Which of P, Q, G, T1 and T2 are needed: 7 electrons in 6 orbitals of nitrogen dioxide with its O1–N and N–O3 bonds stretched to 2.00 Å

Nitrogen dioxide (NO₂, SMILES O=N[O], with its heavy atoms numbered from the left), with its O1–N and N–O3 bonds stretched from 1.18 to 2.00 Å. It lies in the yz plane. We keep 7 electrons in 6 localized ROHF/6-31G* orbitals of the doublet, and freeze the other 16. Filled in the mean field: 1 = s(N), 2 = p(O3), 3 = px(O3). Half filled: 4 = pz(N). Empty: 5 = px(N), 6 = p′(O3).

H = Σ h_pq E_pq + ½ Σ (pq|rs)(E_pq E_rs − δ_qr E_ps), where E_pq = a_p†a_q + b_p†b_q, and a and b annihilate up and down electrons. Our bounds are for this finite model, defined by these rounded integrals, with h_pq = h_qp, (pq|rs) = (qp|rs) = (rs|pq) and all others zero. Repulsion integrals under 3 were replaced by their mean field. All energies are in millihartree.
h11 = −3419, h22 = −3490, h33 = −3482, h44 = −2895, h55 = −2883, h66 = −3530, h12 = −7, h14 = −64, h24 = 43, h26 = 16, h35 = 70, h46 = 60
(11|11) = 685, (11|22) = 262, (11|33) = 264, (11|44) = 673, (11|55) = 673, (11|66) = 323, (22|22) = 786, (22|33) = 704, (22|44) = 262, (22|55) = 258, (22|66) = 691, (33|33) = 776, (33|44) = 261, (33|55) = 263, (33|66) = 687, (44|44) = 715, (44|55) = 642, (44|66) = 316, (55|55) = 714, (55|66) = 314, (66|66) = 754
(14|14) = 136, (15|15) = 135, (16|16) = 20, (23|23) = 39, (24|24) = 8, (26|26) = 37, (35|35) = 13, (36|36) = 37, (45|45) = 36, (46|46) = 12, (56|56) = 7
(11|16) = 48, (11|24) = 32, (11|35) = 41, (11|46) = 36, (22|14) = 20, (22|16) = −24, (22|24) = −50, (22|26) = −5, (22|35) = −57, (22|46) = −32, (33|14) = 19, (33|16) = −23, (33|24) = −42, (33|26) = −4, (33|35) = −65, (33|46) = −31, (44|14) = −12, (44|16) = 47, (44|24) = 35, (44|35) = 38, (44|46) = 39, (55|14) = −5, (55|16) = 48, (55|24) = 30, (55|35) = 45, (55|46) = 34, (66|14) = 21, (66|16) = −19, (66|24) = −36, (66|26) = −4, (66|35) = −49, (66|46) = −30
(12|14) = 11, (12|26) = −3, (13|15) = 14, (13|36) = −3, (14|16) = 9, (14|46) = 14, (15|45) = −3, (15|56) = 17, (16|24) = 7, (16|35) = 8, (16|46) = 7, (23|25) = −5, (23|34) = −4, (24|35) = 9, (24|46) = 7, (25|45) = 3, (26|46) = −3, (34|36) = −3, (34|45) = 3, (35|46) = 7, (36|56) = −4, (45|56) = 3

We want the energy E of the lowest doublet to within 15. In which order should the standard conditions be added, and which make others redundant? The variational 2-RDM (two-electron reduced density matrix) lower bound, or bootstrap, is a semidefinite program. Its unknowns are the one- and two-body moments (expectation values), and it minimizes ⟨H⟩ under conditions that the true state meets. The moments that it finds, the minimizer, need not be those of any state. They can be taken real, and averaged over spin rotations and the changes of orbitals' signs that leave H unchanged. For an open shell, averaging over rotations makes the program smaller but the bound weaker. They obey the sum rules ⟨N⟩ = 7, ⟨E_pq N⟩ = 7⟨E_pq⟩ and ⟨S²⟩ = ¾. The usual conditions are ⟨O†O⟩ ≥ 0 for every O that removes two electrons (the P condition), adds two (Q) or moves one (G), and each splits into a singlet and a triplet block by the spin of O. We start with G alone. We leave aside doublet T2, which is by far the largest block. At each step we try several further conditions, and keep the cheapest that meets the target, or else the cheapest that gains at least two thirds as much as the best.

For orbital 1, say, α1 = a1†a1, β1 = b1†b1, α1′ = 1 − α1, n1 = E11, m1 = 2 − n1, q1 = n1 − 1, S1 is its spin, and z1, s1 and d1 project on zero, single and double occupation. A configuration lists the number of electrons in each orbital. The upper bound comes from a truncated configuration-interaction (CI) trial state, here CI in the configurations 212101, 221011, 222001, 222100, 212200, 211012, 221110, 012121, 021211, 202102, 211111 and 212002, at −14424.436. Its main configurations, with their weights rounded down, are 212101 65.7%, 221011 19.9%, 222001 5.6%, 212200 2.4%, 222100 2.3%, 211012 1.3%. We build several such states with the help of full CI, which is affordable here, and pick one with a small error. Full CI also guides the search, by showing how much is left to gain. Numbers are computed in floating point unless they are called proved. Proved bounds are rounded outwards. Unproved energies and gains can be off by 1 in their last digit, as we round them so that they add up. Working uses the printed numbers, an expectation value given without working uses the unrounded moments, and a 0 may be a small number rounded.

Step 1. G alone gives −14549.477, which leaves a gap of 125.041. We show a few of the moments, rounded, in units of 10⁻³. We mostly pick ones that differ a lot from the trial state's, or that a test below depends on.
moment | meaning | trial state | minimizer
d5 | px(N) doubly occupied | 9 | −90
z2 | p(O3) empty | 3 | −115
m1n5 | holes in s(N) times electrons in px(N) | 42 | 119
S2·S5 | spin correlation of p(O3) and px(N) | −6 | −230
S3·S4 | spin correlation of px(O3) and pz(N) | 1 | −229
E41² | a pair from s(N) to pz(N) | −48 | −276
E51² | a pair from s(N) to px(N) | −154 | −288
Against the trial state, the minimizer changes the terms of H that move no electrons by −16.46. Among the others, it saves most on moving a pair from s(N) to pz(N) (−31.02), then a pair from s(N) to px(N) (−17.97), then a pair from px(O3) to p′(O3) (−15.36).

To find the numbered tests, we scan thousands of simple inequalities at the minimizer, and pick a few that it breaks, favouring short ones with a large estimated gain.

(1) X = n5 − m1, the electrons in s(N) and px(N) less 2, takes integer values, so X² ≥ X.
⟨X⟩ = ⟨n5 − m1⟩ = 567 − 73 = 494
⟨X²⟩ = ⟨m1 + n5 + 2 z1 + 2 d5 − 2 m1n5⟩ = 73 + 567 + 2(35) + 2(−90) − 2(119) = 292
⟨½X(X − 1)⟩ = ½(292) − ½(494) = −101, which is impossible. The trial state gives 2.9.

(2) This tests a diagonal element of Q on p(O3), with u = a2†b2†.
⟨u†u⟩ = ⟨α2′β2′⟩ = −115, which is impossible. The trial state gives 3.3.

Erdahl's T1 condition is ⟨O†O + OO†⟩ ≥ 0 for any sum O of products of three annihilators. The three-body terms cancel. T2 is like T1, but for products of a creator followed by two annihilators. Doublet or quartet limits O to that spin.
A condition's cost is its number of Lagrange multipliers: one for an equation or inequality, and r(r + 1)/2 for each spin block with r rows, which makes 2034 for P, Q and G. Its least eigenvalue is that of its matrix at the current minimizer, in the moments' units, with a row for each distinct product of operators. Its gain is the rise in the bound when we add it and solve again.
condition | cost | least eigenvalue | gain
singlet P | 231 | −500 | 39.157
triplet P | 120 | 54 | 0.000
singlet Q | 231 | −554 | 78.856
triplet Q | 120 | 2.9 | 0.000
doublet T1 | 2485 | −494 | 54.305
quartet T1 | 210 | 17 | 0.000
quartet T2 | 4095 | −226 | 19.159
We keep singlet Q, and the gap falls to 46.185.

Step 2.
moment | meaning | trial state | minimizer
d5 | px(N) doubly occupied | 9 | −94
S2·S5 | spin correlation of p(O3) and px(N) | −6 | −177
S3·S4 | spin correlation of px(O3) and pz(N) | 1 | −176
E64 | an electron from pz(N) to p′(O3) | −257 | −259
E53n5 | an electron from px(O3) to px(N), times electrons in px(N) | 0 | −77

(3) This tests the amplitude for moving an electron from px(O3) to px(N) with the P operators u = a5b5, v = a3b5 and w = b3a5.
⟨u†u⟩ = ⟨α5β5⟩ = −94, which is already impossible
⟨v†v⟩ = ⟨α3β5⟩ = ⟨β5 − α3′β5⟩ = 267 − 13 = 254
⟨w†w⟩ = ⟨β3α5⟩ = ⟨α5 − β3′α5⟩ = 267 − 13 = 254
⟨u†v⟩ = ⟨a5†a3β5⟩ = −38
⟨u†w⟩ = ⟨−b5†b3α5⟩ = 38
⟨v†w⟩ = ⟨−a3†b5†b3a5⟩ = −154
For O = 10u + v − w, ⟨O†O⟩ = 100(−94) + 254 + 254 + 20(−38) − 20(38) − 2(−154) = −10104, which is impossible. The trial state gives 1304.

(4) This tests the amplitude for moving an electron from px(O3) to px(N) with the T1 operators u = a1a5b5, v = a1a3b5 and w = a1b3a5, writing (u,v) for ⟨u†v + vu†⟩.
(u,u) = ⟨α1α5β5 + α1′α5′β5′⟩ = ⟨α1′ − α1′α5 − α1′β5 + α5β5⟩ = 20 − 14 − 16 + (−94) = −104, which is already impossible
(v,v) = ⟨α1α3β5 + α1′α3′β5′⟩ = ⟨β5 + α1′α3′ − α1′β5 − α3′β5⟩ = 267 + 6 − 16 − 13 = 244
(w,w) = ⟨α1β3α5 + α1′β3′α5′⟩ = ⟨α5 + α1′β3′ − α1′α5 − β3′α5⟩ = 267 + 12 − 14 − 13 = 252
(u,v) = ⟨−a5†a3α1′ + a5†a3β5⟩ = −(−3) + (−38) = −35
(u,w) = ⟨b5†b3α1′ − b5†b3α5⟩ = −2 − (−38) = 36
(v,w) = ⟨−a3†b5†b3a5⟩ = −154
For O = 10u + v − w, (O,O) = 100(−104) + 244 + 252 + 20(−35) − 20(36) − 2(−154) = −11016, which is impossible. The trial state gives 379.

condition | cost | least eigenvalue | gain
singlet P | 231 | −129 | 15.445
triplet P | 120 | 31 | 0.000
triplet Q | 120 | −9.2 | 0.477
doublet T1 | 2485 | −137 | 22.216
quartet T1 | 210 | −6.1 | 0.058
quartet T2 | 4095 | −22 | 3.056
The last addition has raised the gain of triplet Q from 0.000 to 0.477. We keep singlet P, and the gap falls to 30.740.

Step 3. The unit is now 10⁻⁴.
moment | meaning | trial state | minimizer
n5 | electrons in px(N) | 2421 | 4913
z1 | s(N) empty | 119 | 250
S1·S6 | spin correlation of s(N) and p′(O3) | 0 | −95
S3·S5 | spin correlation of px(O3) and px(N) | −1333 | −2808
E53 | an electron from px(O3) to px(N) | 1570 | 2741

(5) This tests the amplitude for moving an electron from p(O3) to p′(O3) with the T2 operators u = b1†a1a2 and v = b1†a1a6.
(u,u) = ⟨α1β1′α2 + α1′β1α2′⟩ = ⟨β1′ − α1′β1′ + α1′α2′ − β1′α2′⟩ = 272 − 250 + 95 − 145 = −28, which is already impossible
(v,v) = ⟨α1β1′α6 + α1′β1α6′⟩ = ⟨α1′ − α1′β1′ − α1′α6 + β1′α6⟩ = 272 − 250 − 280 + 216 = −42, which is already impossible
(u,v) = ⟨−a6†a2α1′ + a6†a2β1′⟩ = −16 + 55 = 39
For O = u − v, (O,O) = −28 + (−42) − 2(39) = −148, which is impossible. The trial state gives 0.

(6) An odd number of electrons in pz(N) leaves a net spin. With Y = q4 and T = 2 S1 − S4, Y + 2Tz is odd, so its square is at least 1, and averaging over rotations gives 3Y² + 4T² ≥ 3.
⟨Y²⟩ = ⟨1 − s4⟩ = 10000 − 5813 = 4187
⟨T²⟩ = ⟨3 s1 + ¾ s4 − 4 S1·S4⟩ = 3(44) + ¾(5813) − 4(67) ≈ 4224
⟨3Y² + 4T² − 3⟩ = 3(4187) + 4(4224) − 30000 = −543, which is impossible. The trial state gives 0.

condition | cost | least eigenvalue | gain
triplet P | 120 | −35 | 0.015
triplet Q | 120 | −74 | 0.442
doublet T1 | 2485 | −381 | 6.780
quartet T1 | 210 | −267 | 1.039
quartet T2 | 4095 | −341 | 7.954
The last addition has raised the gain of quartet T1 from 0.058 to 1.039. We keep doublet T1, and the gap falls to 23.960.

Step 4. The unit is now 10⁻³.
moment | meaning | trial state | minimizer
m3 | holes in px(O3) | 224 | 471
n5 | electrons in px(N) | 242 | 502
z1 | s(N) empty | 12 | 18
S1·S6 | spin correlation of s(N) and p′(O3) | 0 | −12
E53 | an electron from px(O3) to px(N) | 157 | 237
Against the trial state, the minimizer changes the terms of H that move no electrons by +12.66. Among the others, it saves most on moving an electron from px(O3) to px(N) (−14.75), then a pair from s(N) to pz(N) (−9.07), then an electron from s(N) to p′(O3) (−5.18).

(7) This tests the amplitude for moving an electron from p(O3) to p′(O3) with the T2 operators u = b1†a1a6 and v = b1†a1a2.
(u,u) = ⟨α1β1′α6 + α1′β1α6′⟩ = ⟨α1′ − α1′β1′ − α1′α6 + β1′α6⟩ = 20 − 18 − 26 + 18 = −6, which is already impossible
(v,v) = ⟨α1β1′α2 + α1′β1α2′⟩ = ⟨β1′ − α1′β1′ + α1′α2′ − β1′α2′⟩ = 20 − 18 + 10 − 13 = −1, which is already impossible
(u,v) = ⟨−a6†a2α1′ + a6†a2β1′⟩ = −0 + 4 = 4
For O = 2u − v, (O,O) = 4(−6) + (−1) − 4(4) = −41, which is impossible. The trial state gives 0.

(8) An odd number of electrons in p′(O3) leaves a net spin. With Y = q6 and T = 2 S1 + S6, Y + 2Tz is odd, so 3Y² + 4T² ≥ 3.
⟨Y²⟩ = ⟨1 − s6⟩ = 1000 − 899 = 101
⟨T²⟩ = ⟨3 s1 + ¾ s6 + 4 S1·S6⟩ = 3(4) + ¾(899) + 4(−12) ≈ 638
⟨3Y² + 4T² − 3⟩ = 3(101) + 4(638) − 3000 = −145, which is impossible. The trial state gives 0.

condition | cost | least eigenvalue | gain
triplet P | 120 | 16 | 0.000
triplet Q | 120 | −7.3 | 0.229
quartet T1 | 210 | −2.3 | 0.003
quartet T2 | 4095 | −24 | 4.605
The last addition has cut the gain of quartet T1 from 1.039 to 0.003. We keep quartet T2, and the gap falls to 19.355.

In one more step we solve with 3 conditions, but find none that narrows the gap, so we stop.

The bound falls short of the target.

T2′ extends T2 by letting each of its two squares add its own single annihilators, on any of the same orbitals, to O.
We are left with singlet G, triplet G, singlet Q, singlet P, doublet T1 and quartet T2, which cost 8374 and leave 19.355. For comparison, P, Q and G leave 30.281, and all nine blocks leave 19.355. Adding all of T2′ to those, at a cost of 30201, would leave 13.042.

For the member of the multiplet with Sz = S, which S₊ annihilates, instead of the average over rotations, P, Q and G alone would cost 5772 and leave an energy gap of 22.803.

For the conditions that we kept, the Lagrange multipliers write H as a constant plus terms with nonnegative expectation values (a sum-of-squares certificate, too long to print). Rounding them and the trial state, checking in exact arithmetic and rounding the result outwards proves −14443.792 ≤ E ≤ −14424.436.
Evaluating the certificate in the trial state shows where the remaining gap is, rounded so as to add up: 7.230 in singlet G, 0.415 in triplet G, 5.063 in singlet Q, 0.827 in singlet P, 3.061 in doublet T1 and 2.759 in quartet T2. Full CI gives −14430.743, so 6.307 of the gap is the trial state's own error.